Ground state of a quantum graph with one independent loop and eight Dirichlet ends

The wires are AB, AC, BE, CD, DH, EF, FG, FH, GI, IJ, JK, JL, LM, LN, AO, BO, CO, DO, EO, GO, HO, IO of length 1. On each, the Hamiltonian is −d²/dx². At an end marked O, ψ = 0. At the vertices A to N, ψ is continuous and its outgoing slopes add up to zero. Bound the lowest level λ₁.

Bounds are rounded outwards (lower ones down, upper ones up), and the tabulated energies are rounded up. Gaps come from the printed bounds.

The total length is 22, and cutting IJ, JK, JL, LM or LN would isolate a part from O, so rearrangement onto an interval with one free end gives λ₁ ≥ π²/1936 ≥ 0.00509.

The torsion function w solves −w″ = 1. Its vertex values, named after the vertices, obey Σ(own − neighbour's)/ℓ = Σℓ/2, summed over a vertex's wires, of lengths ℓ:

6A − 2B − 2C = 3
−2A + 6B − 2E = 3
−2A + 6C − 2D = 3
−2C + 6D − 2H = 3
−2B + 6E − 2F = 3
−2E + 6F − 2G − 2H = 3
−2F + 6G − 2I = 3
−2D − 2F + 6H = 3
−2G + 6I − 2J = 3
−2I + 6J − 2K − 2L = 3
−2J + 2K = 1
−2J + 6L − 2M − 2N = 3
−2L + 2M = 1
−2L + 2N = 1

So (A, B, C, D, E, F, G, H, I, J, K, L, M, N) = (381, 405, 381, 405, 477, 669, 696, 477, 1062, 2133, 2252, 2728, 2847, 2847)/238.

wire | ℓ | w, with x from the first end | maximum | ∫w | ∫w²
AB | 1 | 381/238 + 143x/238 − x²/2 | 1.781 at x = 143/238 | 1.735 | 3.01
AC | 1 | 381/238 + x/2 − x²/2 | 1.726 at x = 1/2 | 1.684 | 2.84
BE | 1 | 405/238 + 191x/238 − x²/2 | 2.024 at x = 191/238 | 1.936 | 3.76
CD | 1 | 381/238 + 143x/238 − x²/2 | 1.781 at x = 143/238 | 1.735 | 3.01
DH | 1 | 405/238 + 191x/238 − x²/2 | 2.024 at x = 191/238 | 1.936 | 3.76
EF | 1 | 477/238 + 311x/238 − x²/2 | 2.811 at F | 2.491 | 6.26
FG | 1 | 669/238 + 73x/119 − x²/2 | 2.999 at x = 73/119 | 2.951 | 8.71
FH | 1 | 669/238 − 73x/238 − x²/2 | 2.811 at F | 2.491 | 6.26
GI | 1 | 348/119 + 485x/238 − x²/2 | 4.462 at I | 3.777 | 14.46
IJ | 1 | 531/119 + 5x − x²/2 | 8.962 at J | 6.796 | 47.87
JK | 1 | 2133/238 + x − x²/2 | 9.462 at K | 9.296 | 86.43
JL | 1 | 2133/238 + 3x − x²/2 | 11.46 at L | 10.296 | 106.52
LM | 1 | 1364/119 + x − x²/2 | 11.962 at M | 11.796 | 139.16
LN | 1 | 1364/119 + x − x²/2 | 11.962 at N | 11.796 | 139.16
AO | 1 | 381/238 − 131x/119 − x²/2 | 1.601 at A | 0.884 | 1.00
BO | 1 | 405/238 − 143x/119 − x²/2 | 1.702 at B | 0.934 | 1.12
CO | 1 | 381/238 − 131x/119 − x²/2 | 1.601 at C | 0.884 | 1.00
DO | 1 | 405/238 − 143x/119 − x²/2 | 1.702 at D | 0.934 | 1.12
EO | 1 | 477/238 − 179x/119 − x²/2 | 2.004 at E | 1.085 | 1.51
GO | 1 | 348/119 − 577x/238 − x²/2 | 2.924 at G | 1.546 | 3.10
HO | 1 | 477/238 − 179x/119 − x²/2 | 2.004 at H | 1.085 | 1.51
IO | 1 | 531/119 − 943x/238 − x²/2 | 4.462 at I | 2.314 | 7.02

For a positive function, the least value of −w″/w is a lower bound (Barta), so λ₁ ≥ 1/max w ≥ 0.08359. As a trial state, w gives λ₁ ≤ ∫w/∫w² ≈ 80.38/588.6, at most 0.1366.

Grounding one more vertex (ψ = 0 there) gives a lowest level of at most λ₂. The new torsion function peaks at 11.93 for A, 11.90 for B, 11.93 for C, 11.90 for D, 11.78 for E, 57/5 for F, 21/2 for G, 11.78 for H, 15/2 for I, 3 for J, 6.109 for K, 2.372 for L, 4.106 for M and 4.106 for N. With L grounded it has A = 61/39, B = 127/78, C = 61/39, D = 127/78, E = 71/39, F = 7/3, G = 145/78, H = 71/39, I = 68/39, J = 73/39, K = 185/78, M = 1/2, N = 1/2 and peaks at K, so Barta gives λ₂ ≥ 0.421.

With more digits, the energy of w is 80.380/588.57 ≈ 0.13657, and its variance is 22/588.57 − 0.13657² ≈ 0.01873. Temple's bound is 0.13657 − 0.01873/(0.421 − 0.13657), so λ₁ ≥ 0.0707, no better than Barta's 0.08359. Each further step solves −v″ = w and replaces w by v. The table gives its energy and variance, and Temple's bound both with λ₂ ≥ 0.421 and with λ₂ ≥ 0.604, which an exact count of levels proves.

step | upper | variance | lower, with 0.421 | with 0.604 | smaller gap/upper | time so far
1 | 0.1366 | 0.01873 | 0.0707 | 0.0965 | 29% | 1 ms
2 | 0.107787 | 0.000476 | 0.10626 | 0.10682 | 0.90% | 6 ms
3 | 0.1068697 | 1.47×10⁻⁵ | 0.106822 | 0.106840 | 0.028% | 8 ms
4 | 0.106841193 | 4.55×10⁻⁷ | 0.10683974 | 0.10684027 | 0.00086% | 10 ms